Making a bootstrap see the offset charge of two capacitively coupled Josephson junctions

Superconducting islands 1 and 2 and the ground, 0, are joined by the junctions 1–0 and 2–0. A junction of the default area, 1, has capacitance C and Josephson energy 1, in units of e²/2C. A further capacitance C joins 1–2. H = 4(n − g)ᵀc⁻¹(n − g) + V, where c is the capacitance matrix in units of C, nⱼ = −i ∂/∂φⱼ counts Cooper pairs, with no cut-off, the offset charges are g = (0.3, 0.25), and
  V = −cos φ₁ − cos φ₂.
Bound the ground energy E₀.

Bounds, including those on the charging energy, ε and the shift, are rounded outwards (lower ones down, upper ones up). Gaps and percentages come from the printed numbers.

Here c = [2, −1; −1, 2], so the charging energy at g = 0 is (8n₁² + 8n₁n₂ + 8n₂²)/3. With the offsets it is (400n₁² + 400n₁n₂ + 400n₂² − 340n₁ − 320n₂ + 91)/150. With uⱼ = exp(iφⱼ), n − g has the same commutators as n, so squares alone can't prove more than the ground energy at g = 0. But charges are integers, which makes each of these products P nonnegative:
  n₁(n₁ − 1), n₂(n₂ − 1), (n₁ + n₂)(n₁ + n₂ − 1), (n₁ − n₂)(n₁ − n₂ − 1)

Subtracting
  0.7n₁(n₁ − 1) + 0.5n₂(n₂ − 1) + 0.6(n₁ + n₂)(n₁ + n₂ − 1)
leaves the charging energy (205n₁² + 220n₁n₂ + 235n₂² − 145n₁ − 155n₂ + 91)/150, which is at least 0.3792 for all real n. Its offset can only raise the energy, so E₀ ≥ 0.3792 + min ε, where ε is the local energy of any exp F under (41n₁² + 44n₁n₂ + 47n₂²)/30 + V. Take
  F = 0.4 cos φ₁ + 0.4 cos φ₂
  ∂₁F = −0.4 sin φ₁
  ∂₂F = −0.4 sin φ₂
  ε = (−88 − 170 cos φ₁ − 140 cos φ₂ + 41 cos 2φ₁ + 44 cos(φ₁ + φ₂) − 44 cos(φ₁ − φ₂) + 47 cos 2φ₂)/375
A sum of squares proves ε ≥ −0.96, so E₀ ≥ −0.5808. With more harmonics,
  F = 0.54 cos φ₁ + 0.48 cos φ₂ − 0.02 cos 2φ₁ − 0.01 cos(φ₁ + φ₂) + 0.1 cos(φ₁ − φ₂) − 0.02 cos 2φ₂
  ε = (−58446 − 39216 cos φ₁ − 36117 cos φ₂ + 13519 cos 2φ₁ + 22792 cos(φ₁ + φ₂) − 6776 cos(φ₁ − φ₂) + 8242 cos 2φ₂ − 4428 cos 3φ₁ − 3813 cos(2φ₁ + φ₂) + 7242 cos(2φ₁ − φ₂) − 4032 cos(φ₁ + 2φ₂) + 8376 cos(φ₁ − 2φ₂) − 4512 cos 3φ₂ + 164 cos 4φ₁ + 126 cos(3φ₁ + φ₂) − 380 cos(3φ₁ − φ₂) + 209 cos(2φ₁ + 2φ₂) + 924 cos(2φ₁ − 2φ₂) + 138 cos(φ₁ + 3φ₂) − 500 cos(φ₁ − 3φ₂) + 188 cos 4φ₂)/150000
Now ε ≥ −0.73, so E₀ ≥ −0.3508. On the charge states (0, 0), (0, 1), (1, −1), (1, 0), (1, 1),
  H = [91/150, −0.5, 0, −0.5, 0; −0.5, 1.14, 0, 0, −0.5; 0, 0, 3.14, −0.5, 0; −0.5, 0, −0.5, 151/150, −0.5; 0, −0.5, 0, −0.5, 631/150],
and the vector (1, 0.51, 0.1, 0.64, 0.14) gives E₀ ≤ 0.032.

Level L imposes ⟨O†O⟩ ≥ 0 on products of up to L of V's exponentials, or up to L − 1 and one charge, and ⟨O†PO⟩ ≥ 0 on products of up to L − 1. The duals are checked exactly. The gap is the distance to the best upper bound, relative to the shift E₀(g) − E₀(0) ≈ 0.300.

L | free moments | lower bound without P | with P | gap | seconds
1 | 15 | −0.59 | −0.44 | 1.3 | 0.02
2 | 67 | −0.371 | −0.080 | 0.065 | 0.09
3 | 167 | −0.3607 | −0.0617 | 0.0036 | 1
4 | 315 | −0.36042 | −0.06086 | 8.3×10⁻⁴ | 17

A trial state with all |nⱼ| ≤ 15 gives E₀ ≤ −0.06061. At g = 0, the last bound without P and a similar trial state put E₀(0) in [−0.36042, −0.36040], so the shift lies in [0.29954, 0.29981]. At level 2 the heaviest term with P is about 0.76 O†PO, with P = n₁(n₁ − 1) and O ≈ 1 − 0.1u₁ − 0.1u₂ + 0.3u₂⁻¹ − 0.1u₁⁻¹, rounded to tenths and without any smaller terms.

kept at level 3 (selected cases) | lower bound | part of the full gain
no P | −0.3607 | 0%
only ⟨P⟩ ≥ 0 | −0.2177 | 47.8%
⟨O†PO⟩ with up to one exponential | −0.0748 | 95.6%
only single islands' P | −0.0975 | 88.0%
only P = n₁(n₁ − 1) | −0.2281 | 44.3%
only P = n₂(n₂ − 1) | −0.2662 | 31.6%
only P = (n₁ + n₂)(n₁ + n₂ − 1) | −0.1764 | 61.6%
everything | −0.0617 | 100%

The last optimum without P has ⟨n⟩ = g, and its least ⟨P⟩ is ⟨n₁(n₁ − 1)⟩ = −0.14, which no integer charge allows.

As the first offset varies, with the products P shifted to follow it:

g₁ | E₀, from level 3 and a trial state
0 | [−0.25021, −0.24955]
0.2 | [−0.13316, −0.13234]
0.4 | [−0.0236, −0.0218]
0.6 | [−0.12086, −0.11988]
0.8 | [−0.24724, −0.24668]